Thermal correlation of the spin-½ XY model on the diamond lattice with two types of bond at T = 5

The infinite diamond lattice has sites A and B in each cell (x,y,z). With a bare letter meaning cell 0, the bonds of type 1 are the translates of A–B, A–B(−1,0,0) and A–B(0,−1,0); those of type 2 are the translates of A–B(0,0,−1). Each site has Pauli matrices X, Y, Z, and H is the sum of −XᵢXⱼ − YᵢYⱼ over bonds of type 1 and (1/2) XᵢXⱼ + (1/2) YᵢYⱼ over bonds of type 2. Bound ⟨X₁X₂⟩, where spin 1 is on A and spin 2 is on B, in any equilibrium state at temperature T = 5 that has all of H's symmetries.

Bounds are rounded outwards (lower ones down, upper ones up), unless marked "about". Gaps come from the printed numbers.

In equilibrium no local operator a can lower the free energy, which gives the energy–entropy balance ⟨a†[H,a]⟩/T ≥ ⟨a†a⟩ ln(⟨a†a⟩/⟨aa†⟩). The right side is convex, and so at least its tangent (1 + t)⟨a†a⟩ − c⟨aa†⟩ whenever c ≥ eᵗ.

Number the nearby sites 3 = B(−1,0,0), 4 = B(0,−1,0), 5 = B(0,0,−1), 6 = A(1,0,0), 7 = A(0,1,0), 8 = A(0,0,1). Then [H, X₁] = 2iZ₁Y₂ + 2iZ₁Y₃ + 2iZ₁Y₄ − iZ₁Y₅ and [H, Z₁] = 2iY₁X₂ − 2iX₁Y₂ + 2iY₁X₃ − 2iX₁Y₃ + 2iY₁X₄ − 2iX₁Y₄ − iY₁X₅ + iX₁Y₅, and so on. Symmetry, with complex conjugation, reduces the averages needed below to m₁ = ⟨X₁X₂⟩, m₂ = ⟨Z₁Z₂⟩, m₃ = ⟨X₁X₅⟩, m₄ = ⟨X₂X₃⟩, m₅ = ⟨X₂X₅⟩ and m₆ = ⟨Z₂Z₃⟩. Each inequality is scaled to whole numbers.

For a lower bound:
a = X₁X₂ + Y₁Y₂ − Z₁Z₂ has ⟨a†a⟩ = 3 + 4m₁ − 2m₂, ⟨aa†⟩ = 3 + 4m₁ − 2m₂ and ⟨a†[H,a]⟩ = 32m₁ − 8m₃ + 32m₄ − 8m₅, and with t = 0, c = 1 gives 4m₁ − m₃ + 4m₄ − m₅ ≥ 0.
a = X₂ + X₁ − iY₁Z₂ − iZ₁Y₂ has ⟨a†a⟩ = 4 + 4m₂, ⟨aa†⟩ = 4 + 8m₁ − 4m₂ and ⟨a†[H,a]⟩ = −8 + 32m₁ − 8m₂ − 8m₃, and with t = 0, c = 1 gives −1 + 9m₁ − 6m₂ − m₃ ≥ 0.
a = Z₂ − iX₁Y₂ + iY₁X₂ − Z₁ has ⟨a†a⟩ = 4 − 8m₁ − 4m₂, ⟨aa†⟩ = 4 + 8m₁ − 4m₂ and ⟨a†[H,a]⟩ = −16 + 64m₁ + 16m₂ − 8m₃ − 32m₄ + 8m₅, and with t = 0, c = 1 gives −2 + 18m₁ + 2m₂ − m₃ − 4m₄ + m₅ ≥ 0.
Added with weights 3, 1, 3, these make −7 + 75m₁ − 7m₃ ≥ 0. As no m exceeds 1 in size, m₁ ≥ 0.

For an upper bound:
a = X₂ + X₁ + iY₁Z₂ + iZ₁Y₂ has ⟨a†a⟩ = 4 + 8m₁ − 4m₂, ⟨aa†⟩ = 4 + 4m₂ and ⟨a†[H,a]⟩ = 8 + 48m₁ − 8m₂ − 8m₃ + 32m₄ − 8m₅, and with t = 3/2, c = 9/2 gives 12 − 13m₁ + 33m₂ − 2m₃ + 8m₄ − 2m₅ ≥ 0.
a = Z₂ + iX₁Y₂ − iY₁X₂ − Z₁ has ⟨a†a⟩ = 4 + 8m₁ − 4m₂, ⟨aa†⟩ = 4 − 8m₁ − 4m₂ and ⟨a†[H,a]⟩ = 16 + 64m₁ − 16m₂ − 8m₃ + 32m₄ − 8m₅, and with t = 2, c = 15/2 gives 53 − 178m₁ − 53m₂ − 4m₃ + 16m₄ − 4m₅ ≥ 0.
The positive operator (1 + Z₂Z₃)(1 + Z₁Z₃) gives 1 + 2m₂ + m₆ ≥ 0.
The positive operator (1 − X₂X₃)(1 − Y₂Y₃) gives 1 − 2m₄ − m₆ ≥ 0.
Added with weights 1, 1, 10, 10, these make 85 − 191m₁ − 6m₃ + 4m₄ − 6m₅ ≥ 0. As no m exceeds 1 in size, m₁ ≤ 101/191, about 0.529.

Imposing this for every a on k connected sites, at 12 equally spaced t up to ±1.1, with stationarity and positive density matrices on k + 1 sites, is a semidefinite program. Gaps are relative to a 14-site cluster's uncertified 0.19.
k | shapes of k sites | unknown averages | m₁ ≥ | m₁ ≤ | gap | time
1 | 1 | 4 | −0.169 | 1.000 | 615% | 0.07 s
2 | 2 | 8 | 0.081 | 0.473 | 206% | 0.1 s
3 | 2 | 89 | 0.109 | 0.370 | 137% | 1 s

At k = 3, the range is [−0.643, 0.643] without the balance inequalities, [0.102, 0.642] with only the negative t, [0.093, 0.371] with only the positive t, and [0.107, 0.421] with four t up to ±0.9. Leaving out stationarity changes neither end by as much as 0.001. At other temperatures, with the t spaced to suit, it is [0.044, 0.058] at T = 20, [0.075, 0.136] at T = 10, [0.122, 0.638] at T = 5/2 and [0.108, 0.643] at T = 5/4.